Nine impenetrable particles of unequal masses

Point particles of masses 4, 3, 3, 4, 2, 6, 3, 4 and 4 keep that order in a hard box of length 1. H = −Σ(1/mᵢ)∂ᵢ², and ψ vanishes at every contact, so this is a billiard in a 9-simplex. Bound its ground energy E, in units of π².

Bounds are rounded outwards (lower ones down, upper ones up). Percentages come from the printed bounds.

Equal masses m are free fermions with E = 285/m, and adding mass lowers E, so 95/2 ≤ E ≤ 285/2.

Let s₀, …, s₉ be the gaps. Their product φ is positive, and its local energy Hφ/φ, whose minimum is a lower bound (Barta), is 1/(2s₀s₁) + 2/(3s₁s₂) + 2/(3s₂s₃) + 1/(2s₃s₄) + 1/(s₄s₅) + 1/(3s₅s₆) + 2/(3s₆s₇) + 1/(2s₇s₈) + 1/(2s₈s₉). Apply AM–GM with the weights (7, 5, 6, 4, 8, 3, 7, 4, 7)/51. The resulting monomial is least at s = (7, 12, 11, 10, 12, 11, 10, 11, 11, 7)/102, so π²E ≥ 8×51³/(7¹⁴·10²⁰·11⁴⁴·12²⁴·15⁵·16¹⁶·18⁹·21⁷·28¹⁴)^(1/51), or E ≥ 51.01.

Dropping the kinetic energy of every (k + 1)-th particle turns it into a wall that may stand anywhere. A block between walls costs e/length², and by Hölder the blocks together cost at least (Σ∛e)³. Unequal blocks are triangles and tetrahedra, certified by finite elements. Their e and all cube roots are rounded down.

k | frozen particles | blocks' masses and e | cost
1 | 1, 3, 5, 7, 9 | (3) 1/3; (4) 1/4; (6) 1/6; (4) 1/4 | (0.693 + 0.629 + 0.550 + 0.629)³ ≥ 15.64
1 | 2, 4, 6, 8 | (4) 1/4; (3) 1/3; (2) 1/2; (3) 1/3; (4) 1/4 | (0.629 + 0.693 + 0.793 + 0.693 + 0.629)³ ≥ 40.60
2 | 1, 4, 7 | (3, 3) 5/3; (2, 6) 1.555; (4, 4) 5/4 | (1.185 + 1.158 + 1.077)³ ≥ 40.00
2 | 2, 5, 8 | (4) 1/4; (3, 4) 1.450; (6, 3) 1.214; (4) 1/4 | (0.629 + 1.131 + 1.066 + 0.629)³ ≥ 41.24
2 | 3, 6, 9 | (4, 3) 1.450; (4, 2) 1.821; (3, 4) 1.450 | (1.131 + 1.221 + 1.131)³ ≥ 42.25
3 | 1, 5, 9 | (3, 3, 4) 4.237; (6, 3, 4) 3.381 | (1.618 + 1.500)³ ≥ 30.31
3 | 2, 6 | (4) 1/4; (3, 4, 2) 5.043; (3, 4, 4) 3.888 | (0.629 + 1.714 + 1.572)³ ≥ 60.00
3 | 3, 7 | (4, 3) 1.450; (4, 2, 6) 3.962; (4, 4) 5/4 | (1.131 + 1.582 + 1.077)³ ≥ 54.43
3 | 4, 8 | (4, 3, 3) 4.237; (2, 6, 3) 4.622; (4) 1/4 | (1.618 + 1.665 + 0.629)³ ≥ 59.86

Each particle moves in k of its k + 1 rows, so E ≥ 15.64 + 40.60 ≥ 56.24, E ≥ (40.00 + 41.24 + 42.25)/2 ≥ 61.74 and E ≥ (30.31 + 60.00 + 54.43 + 59.86)/3 ≥ 68.20. From above, try Πsᵃ, with a power a for each gap.

gap | adjacent Σ1/m | a | Σ(1/m)/(2a − 1) | mean s
s₀ | 1/4 | 5/4 | 1/6 | 3.5/39.5 = 0.089
s₁ | 1/4 + 1/3 = 7/12 | 3/2 | 7/24 | 4/39.5 = 0.101
s₂ | 1/3 + 1/3 = 2/3 | 3/2 | 1/3 | 4/39.5 = 0.101
s₃ | 1/3 + 1/4 = 7/12 | 3/2 | 7/24 | 4/39.5 = 0.101
s₄ | 1/4 + 1/2 = 3/4 | 7/4 | 3/10 | 4.5/39.5 = 0.114
s₅ | 1/2 + 1/6 = 2/3 | 3/2 | 1/3 | 4/39.5 = 0.101
s₆ | 1/6 + 1/3 = 1/2 | 3/2 | 1/4 | 4/39.5 = 0.101
s₇ | 1/3 + 1/4 = 7/12 | 3/2 | 7/24 | 4/39.5 = 0.101
s₈ | 1/4 + 1/4 = 1/2 | 3/2 | 1/4 | 4/39.5 = 0.101
s₉ | 1/4 | 5/4 | 1/6 | 3.5/39.5 = 0.089

With Σ(2a + 1) = 39.5 and the fourth column's sum, Dirichlet's integral gives π²E ≤ 38.5×37.5×(107/40)/4. A polynomial factor improves on it:

degree | terms | E ≤ | excess over 68.20 | time
0 | 1 | 97.83 | 43% | 7 ms
1 | 10 | 96.46 | 41% | 8 ms
2 | 55 | 89.96 | 32% | 10 ms
3 | 220 | 88.05 | 29% | 80 ms

So 68.20 ≤ E ≤ 88.05, where the lower bound is that of k = 3. The last trial state has the mean gaps (0.079, 0.104, 0.109, 0.105, 0.115, 0.109, 0.099, 0.103, 0.098, 0.079).